Temple's inequality by Wick ordering in two dimensions

(a) A particle in two dimensions has H = −∇² + V with V = x⁴/2 + y⁴/5 + x² + xy/10 + y² (ħ²/2m = 1). E₀ is its lowest energy. Enclose E₀ from the mean and variance of H in a Gaussian.
(b) As in (a), with V = x⁴/2 + y⁴/4 + x² + xy/10 + y².
(c) As in (a), with V = x⁴/2 + 2y⁴ + x² + xy/10 + y².

Bounds are rounded outwards (lower ones down, upper ones up), and energy variances are rounded up. Gaps and percentages come from the rounded numbers as printed.

(a) The ground state is unchanged by every reversal of coordinates that keeps V; let E₁ be the next such level. With V₀ = 16x²/9 + 16y²/9,
  V − V₀ = (1/2)(x² − y²/5 − 7/9)² + (9/50)(y² − 70/27)² + (1/5)(xy + 1/4)² − 9881/6480
V₀'s first such excited state is the one that grows as x² times its Gaussian, at 4/3 + 4/3 + 8/3 + 8/3 = 8, so E₁ ≥ 8 − 9881/6480 > 32/5 = ρ. If E₁ ≥ ρ, then (H − E₀)(H − ρ) ≥ 0, so a state of mean energy η < ρ and variance σ² gives Temple's bounds η − σ²/(ρ − η) ≤ E₀ ≤ η.

If a Gaussian φ² gives x the variance α, the Wick powers :x²: = x² − α, :x³: = x³ − 3αx and :x⁴: = x⁴ − 6αx² + 3α² are orthogonal, with ⟨(:xⁿ:)²⟩ = n!αⁿ. Mixed powers are their products. In them, the constant term of Hφ/φ is η and the rest gives σ².

Take φ = e^(−3x²/4 − 3y²/4), with variances (1/3, 1/3). Then
  Hφ/φ = x⁴/2 + y⁴/5 − 5x²/4 + xy/10 − 5y²/4 + 3
    = (1/2):x⁴: + (1/5):y⁴: − (1/4):x²: + (1/10):xy: − (17/20):y²: + 12/5
  σ² = (1/2)²(8/27) + (1/5)²(8/27) + (1/4)²(2/9) + (1/10)²(1/9) + (17/20)²(2/9) ≤ 0.262
with 61% of that from :y²:. So η = 12/5 and E₀ ≥ 12/5 − 0.262/(32/5 − 12/5) = 4669/2000 = 2.3345.

Take φ = e^(−3x²/4 − 3y²/5), with variances (1/3, 5/12). Then
  Hφ/φ = x⁴/2 + y⁴/5 − 5x²/4 + xy/10 − 11y²/25 + 27/10
    = (1/2):x⁴: + (1/5):y⁴: − (1/4):x²: + (1/10):xy: + (3/50):y²: + 569/240
  σ² = (1/2)²(8/27) + (1/5)²(625/864) + (1/4)²(2/9) + (1/10)²(5/36) + (3/50)²(25/72) ≤ 0.12
with 62% of that from :x⁴:. So η = 569/240 and E₀ ≥ 569/240 − 0.12/(32/5 − 569/240) > 2.3410.

So 2.3410 ≤ E₀ ≤ 2.3709, a gap of 1.3% of the zero-point energy. Numerically (uncertified) E₀ ≈ 2.35987. On the same scale the lower bounds 2.3345 and 2.3410 miss it by 1.1% and 0.80%, and the upper bounds 2.4000 and 2.3709 by 1.7% and 0.47%.

(b) With V₀ = 9x²/4 + 9y²/4,
  V − V₀ = (1/2)(x² − 27/20)² + (1/4)(y² − 13/5)² + (1/10)(x + y/2)² + y²/40 − 2081/800
V₀'s first such excited state is the one that grows as x² times its Gaussian, at 3/2 + 3/2 + 3 + 3 = 9, so E₁ ≥ 9 − 2081/800 > 63/10 = ρ.

Take φ = e^(−3x²/4 − 3y²/4), with variances (1/3, 1/3). Then
  Hφ/φ = x⁴/2 + y⁴/4 − 5x²/4 + xy/10 − 5y²/4 + 3
    = (1/2):x⁴: + (1/4):y⁴: − (1/4):x²: + (1/10):xy: − (3/4):y²: + 29/12
  σ² = (1/2)²(8/27) + (1/4)²(8/27) + (1/4)²(2/9) + (1/10)²(1/9) + (3/4)²(2/9) ≤ 0.233
with 54% of that from :y²:. So η = 29/12 and E₀ ≥ 29/12 − 0.233/(63/10 − 29/12) = 707/300 > 2.356.

Take φ = e^(−3x²/4 − 5y²/8), with variances (1/3, 2/5). Then
  Hφ/φ = x⁴/2 + y⁴/4 − 5x²/4 + xy/10 − 9y²/16 + 11/4
    = (1/2):x⁴: + (1/4):y⁴: − (1/4):x²: + (1/10):xy: + (3/80):y²: + 479/200
  σ² = (1/2)²(8/27) + (1/4)²(384/625) + (1/4)²(2/9) + (1/10)²(2/15) + (3/80)²(8/25) ≤ 0.129
with 57% of that from :x⁴:. So η = 479/200 and E₀ ≥ 479/200 − 0.129/(63/10 − 479/200) > 2.361.

So 2.361 ≤ E₀ ≤ 2.395, a gap of 1.4% of the zero-point energy. Numerically (uncertified) E₀ ≈ 2.3835. On the same scale the lower bounds 2.356 and 2.361 miss it by 1.2% and 0.94%, and the upper bounds 2.417 and 2.395 by 1.4% and 0.48%.

(c) With V₀ = 9x²/4 + 9y²/4,
  V − V₀ = (1/2)(x² − y²/2 − 5/4)² + (15/8)(y² − 1/2)² + (1/2)(xy + 1/10)² − 251/200
V₀'s first such excited state is the one that grows as x² times its Gaussian, at 3/2 + 3/2 + 3 + 3 = 9, so E₁ ≥ 9 − 251/200 > 77/10 = ρ.

Take φ = e^(−x² − y²), with variances (1/4, 1/4). Then
  Hφ/φ = x⁴/2 + 2y⁴ − 3x² + xy/10 − 3y² + 4
    = (1/2):x⁴: + 2:y⁴: − (9/4):x²: + (1/10):xy: + 95/32
  σ² = (1/2)²(3/32) + 2²(3/32) + (9/4)²(1/8) + (1/10)²(1/16) ≤ 1.04
with 61% of that from :x²:. So η = 95/32 and E₀ ≥ 95/32 − 1.04/(77/10 − 95/32) > 2.748.

Take φ = e^(−3x²/4 − y²), with variances (1/3, 1/4). Then
  Hφ/φ = x⁴/2 + 2y⁴ − 5x²/4 + xy/10 − 3y² + 7/2
    = (1/2):x⁴: + 2:y⁴: − (1/4):x²: + (1/10):xy: + 23/8
  σ² = (1/2)²(8/27) + 2²(3/32) + (1/4)²(2/9) + (1/10)²(1/12) ≤ 0.464
with 81% of that from :y⁴:. So η = 23/8 and E₀ ≥ 23/8 − 0.464/(77/10 − 23/8) > 2.778.

So 2.778 ≤ E₀ ≤ 2.875, a gap of 3.4% of the zero-point energy. Numerically (uncertified) E₀ ≈ 2.8493. On the same scale the lower bounds 2.748 and 2.778 miss it by 3.6% and 2.5%, and the upper bounds 2.969 and 2.875 by 4.2% and 0.90%.